Spectral gap of a quantum graph with 14 vertices and 20 wires

The wires are AB, BH, BK, CL, DF, EG, EH, FM, GJ, HI, HJ, IJ, IK of length 1; AC, AF, BD, CE, DJ, GN, HK of length 2. The Hamiltonian is −d²/dx², with ψ continuous and outgoing slopes that add up to zero at each vertex, so λ₁ = 0. Bound the gap λ₂. Then enclose the next levels.

Bounds are rounded outwards (lower ones down, upper ones up). Percentages and ratios come from the printed bounds.

Cutting CL, FM or GN disconnects the graph, so rearrangement compares it only with an interval of the same length 27 (Nicaise): λ₂ ≥ π²/729 ≥ 0.0135.

From above, take ψ linear on each wire, with A = −4, B = −1, C = −1, D = −5, E = 4, F = −8, G = 6, H = 2, I = 2, J = 2, K = 1, L = −1, M = −9, N = 11.

wire | ℓ | ∫ψ′² | ∫ψ | ∫ψ²
AB | 1 | 9 | −5/2 | 7
AC | 2 | 9/2 | −5 | 14
AF | 2 | 8 | −12 | 224/3
BD | 2 | 8 | −6 | 62/3
BH | 1 | 9 | 1/2 | 1
BK | 1 | 4 | 0 | 1/3
CE | 2 | 25/2 | 3 | 26/3
CL | 1 | 0 | −1 | 1
DF | 1 | 9 | −13/2 | 43
DJ | 2 | 49/2 | −3 | 38/3
EG | 1 | 4 | 5 | 76/3
EH | 1 | 4 | 3 | 28/3
FM | 1 | 1 | −17/2 | 217/3
GJ | 1 | 16 | 4 | 52/3
GN | 2 | 25/2 | 17 | 446/3
HI | 1 | 0 | 2 | 4
HJ | 1 | 0 | 2 | 4
HK | 2 | 1/2 | 3 | 14/3
IJ | 1 | 0 | 2 | 4
IK | 1 | 1 | 3/2 | 7/3
all | 27 | 255/2 | −3/2 | 475

With its mean removed, λ₂ ≤ (255/2)/(475 − (−3/2)²/27) = 1530/5699 ≤ 0.2685.

On all such functions, ∫ψ′² − 0.24∫ψ² has the diagonal (1.6, 3.1, 1.6, 1.6, 2.18, 2.18, 2.18, 4.02, 2.76, 3.1, 2.18, 0.92, 0.92, 0.34) and the off-diagonals −1.04 for ℓ = 1 and −0.58 for ℓ = 2. Of its pivots 1.60, 2.42, 1.33, 1.46, 1.93, 0.939, 1.61, 2.35, 2.30, −0.990, 7.12, 0.209, 0.242, 0.079, one is negative, so these functions' gap exceeds 0.24. The rest of a general ψ vanishes at the vertices, adds its energy without a cross term, and costs at least π²/4. By Cauchy–Schwarz, 1/λ₂ ≤ 1/0.24 + 4/π², so λ₂ ≥ 0.2187. Dividing the wires into equal elements, the same two arguments give:

length | nodes | lower | upper | width/upper | time
1 | 21 | 0.2490 | 0.2555 | 2.5% | 1 ms
1/2 | 48 | 0.2499 | 0.2516 | 0.68% | 2 ms
1/4 | 102 | 0.25015 | 0.25056 | 0.16% | 8 ms
1/8 | 210 | 0.250212 | 0.250312 | 0.040% | 30 ms

On a wire of length ℓ, a solution of energy k² is fixed by its end values, which allows an exact count. The number of levels below k² is Σ⌊kℓ/π⌋ plus the number of negative Gaussian pivots of the vertex matrix with diagonal Σ cot kℓ and off-diagonals −1/sin kℓ.

Here every kℓ is below π, so only the pivots count.

k | pivots, A to N | count
0.50023 | 3.11, 4.73, 2.53, 2.80, 3.74, 1.60, 3.11, 4.11, 4.43, −4.40, 9.80, 0.311, 0.376, 2.1×10⁻⁶ | 1
0.50024 | 3.11, 4.73, 2.52, 2.80, 3.74, 1.60, 3.11, 4.11, 4.43, −4.40, 9.79, 0.311, 0.376, −8.0×10⁻⁵ | 2

The count alone gives 0.250230 ≤ λ₂ ≤ 0.250241, and its lower bound is 19 times the first one.

The same count encloses the next levels, here beside Friedlander's lower bound (nπ/54)² and the levels ((n − 1)π/27)² of an interval, which are no bound in general.

n | Friedlander | interval | lower | upper
3 | 0.0304 | 0.0542 | 0.2955 | 0.2956
4 | 0.0541 | 0.122 | 0.4229 | 0.4230
5 | 0.0846 | 0.217 | 0.8352 | 0.8354
6 | 0.121 | 0.338 | 1.046 | 1.047
7 | 0.165 | 0.487 | 1.298 | 1.299
8 | 0.216 | 0.663 | 1.382 | 1.383
9 | 0.274 | 0.866 | 2.177 | 2.178
10 | 0.338 | 1.10 | 2.467 | 2.468
11 | 0.409 | 1.35 | 2.467 | 2.468
12 | 0.487 | 1.64 | 2.467 | 2.468